Anticommuting sets for the Ising model in a tilted field on an infinite chain with second-neighbour bonds

Each site has a spin ½ with Pauli matrices X, Y, Z, and a string is a product of these. H is the sum of h over all shifts of the site numbers. Enclose the ground-state energy per site, e₀, for
  (a) h = −4Z₁Z₂ − 4Z₁Z₃ − 3X₁ − Z₁
  (b) h = −Z₁Z₂ − Z₁Z₃ − 5X₁ − Z₁
  (c) h = Z₁Z₂ − Z₁Z₃ − 4X₁ − Z₁

Bounds are rounded outwards (lower ones down, upper ones up). Percentages come from the rounded numbers as printed.

(a) Giving each term its own lowest eigenvalue, e₀ ≥ −12. After averaging the state over shifts, a string and its shifts have the same mean. These terms anticommute:
  Z₁Z₂ with X₁, X₂
  Z₁Z₃ with X₁, X₃
  X₁ with Z₁
A sum Σ aP of mutually anticommuting strings squares to Σ a², so it is at least −√(Σ a²). Splitting the terms into such groups,
  −3X₁ − 4Z₁Z₂ ≥ −√(9 + 16) = −5
  −Z₁ − 4Z₁Z₃ ≥ −5 (term by term)
and e₀ ≥ −10.

Putting a = ⟨P⟩ gives Σ⟨P⟩² ≤ 1 on any such set. These inequalities can be added with weights, even where the sets overlap. The weighted sets
  1 × {X₁, Z₁}
  4 × {Z₁Z₂, X₁}
  4 × {Z₁Z₃, X₁}
add up to 4⟨Z₁Z₂⟩² + 4⟨Z₁Z₃⟩² + 9⟨X₁⟩² + ⟨Z₁⟩² ≤ 9. By Cauchy–Schwarz, with each squared coupling divided by its coefficient in that sum,
  ⟨h⟩² ≤ 9·(16/4 + 16/4 + 9/9 + 1) = 90,
so e₀ ≥ −3√10 ≥ −9.4869.

For an upper bound, take the state (unnormalized, with Z = 1 on ↑), repeated every two sites:
  7|↑↑⟩ + |↑↓⟩ + |↓↑⟩ on sites 1 and 2, with ⟨X₁⟩ = ⟨X₂⟩ = 14/51, ⟨Z₁⟩ = ⟨Z₂⟩ = 49/51, ⟨Z₁Z₂⟩ = 47/51
A term's mean is the product of its parts' means in the blocks. The terms of h and of its shift by 1 give e₀ ≤ [−4·(47/51) − 4·(49/51)·(49/51) − 3·(14/51) − 49/51 − 4·(49/51)·(49/51) − 4·(49/51)·(49/51) − 3·(14/51) − 49/51]/2 = −2649/289 ≤ −9.1660.

Hence −9.4869 ≤ e₀ ≤ −9.1660, a gap of 3.5% of the trial energy's depth below the spectrum's mean (at 0). A ring of 12 sites gives −9.265 (uncertified).

(b) Term by term, e₀ ≥ −8. Grouping the terms,
  −5X₁ − Z₁ ≥ −√(25 + 1) = −√26
  −Z₁Z₂ − Z₁Z₃ ≥ −2 (term by term)
and e₀ ≥ −2 − √26 ≥ −7.0991.

The weighted sets
  1 × {X₁, Z₁}
  1 × {Z₁Z₂, X₁}
  1 × {Z₁Z₃, X₁}
add up to ⟨Z₁Z₂⟩² + ⟨Z₁Z₃⟩² + 3⟨X₁⟩² + ⟨Z₁⟩² ≤ 3. By Cauchy–Schwarz,
  ⟨h⟩² ≤ 3·(1 + 1 + 25/3 + 1) = 34,
so e₀ ≥ −√34 ≥ −5.8310.

For an upper bound, take the state, repeated every two sites:
  6|↑↑⟩ + 3|↑↓⟩ + 3|↓↑⟩ + 2|↓↓⟩ on sites 2 and 3, with ⟨X₂⟩ = ⟨X₃⟩ = 24/29, ⟨Z₂⟩ = ⟨Z₃⟩ = 16/29, ⟨Z₂Z₃⟩ = 11/29
The terms of h and of its shift by 1 give e₀ ≤ [−(16/29)·(16/29) − (16/29)·(16/29) − 5·(24/29) − 16/29 − 11/29 − (16/29)·(16/29) − 5·(24/29) − 16/29]/2 = −8975/1682 ≤ −5.3359.

Hence −5.8310 ≤ e₀ ≤ −5.3359, a gap of 9.3% of the trial energy's depth below the spectrum's mean (at 0). A ring of 12 sites gives −5.389.

(c) Term by term, e₀ ≥ −7. Grouping the terms,
  −4X₁ − Z₁ ≥ −√(16 + 1) = −√17
  Z₁Z₂ − Z₁Z₃ ≥ −2 (term by term)
and e₀ ≥ −2 − √17 ≥ −6.1232.

The weighted sets
  1 × {X₁, Z₁}
  1 × {Z₁Z₂, X₁}
  1 × {Z₁Z₃, X₁}
add up to ⟨Z₁Z₂⟩² + ⟨Z₁Z₃⟩² + 3⟨X₁⟩² + ⟨Z₁⟩² ≤ 3. By Cauchy–Schwarz,
  ⟨h⟩² ≤ 3·(1 + 1 + 16/3 + 1) = 25,
so e₀ ≥ −5.

For an upper bound, take the state, repeated every two sites:
  7|↑↑⟩ + 6|↑↓⟩ + 6|↓↑⟩ + 4|↓↓⟩ on sites 2 and 3, with ⟨X₂⟩ = ⟨X₃⟩ = 132/137, ⟨Z₂⟩ = ⟨Z₃⟩ = 33/137, ⟨Z₂Z₃⟩ = −7/137
The terms of h and of its shift by 1 give e₀ ≤ [(33/137)·(33/137) − (33/137)·(33/137) − 4·(132/137) − 33/137 − 7/137 − (33/137)·(33/137) − 4·(132/137) − 33/137]/2 ≤ −4.1494.

Hence −5 ≤ e₀ ≤ −4.1494, a gap of 20% of the trial energy's depth below the spectrum's mean (at 0). A ring of 12 sites gives −4.260.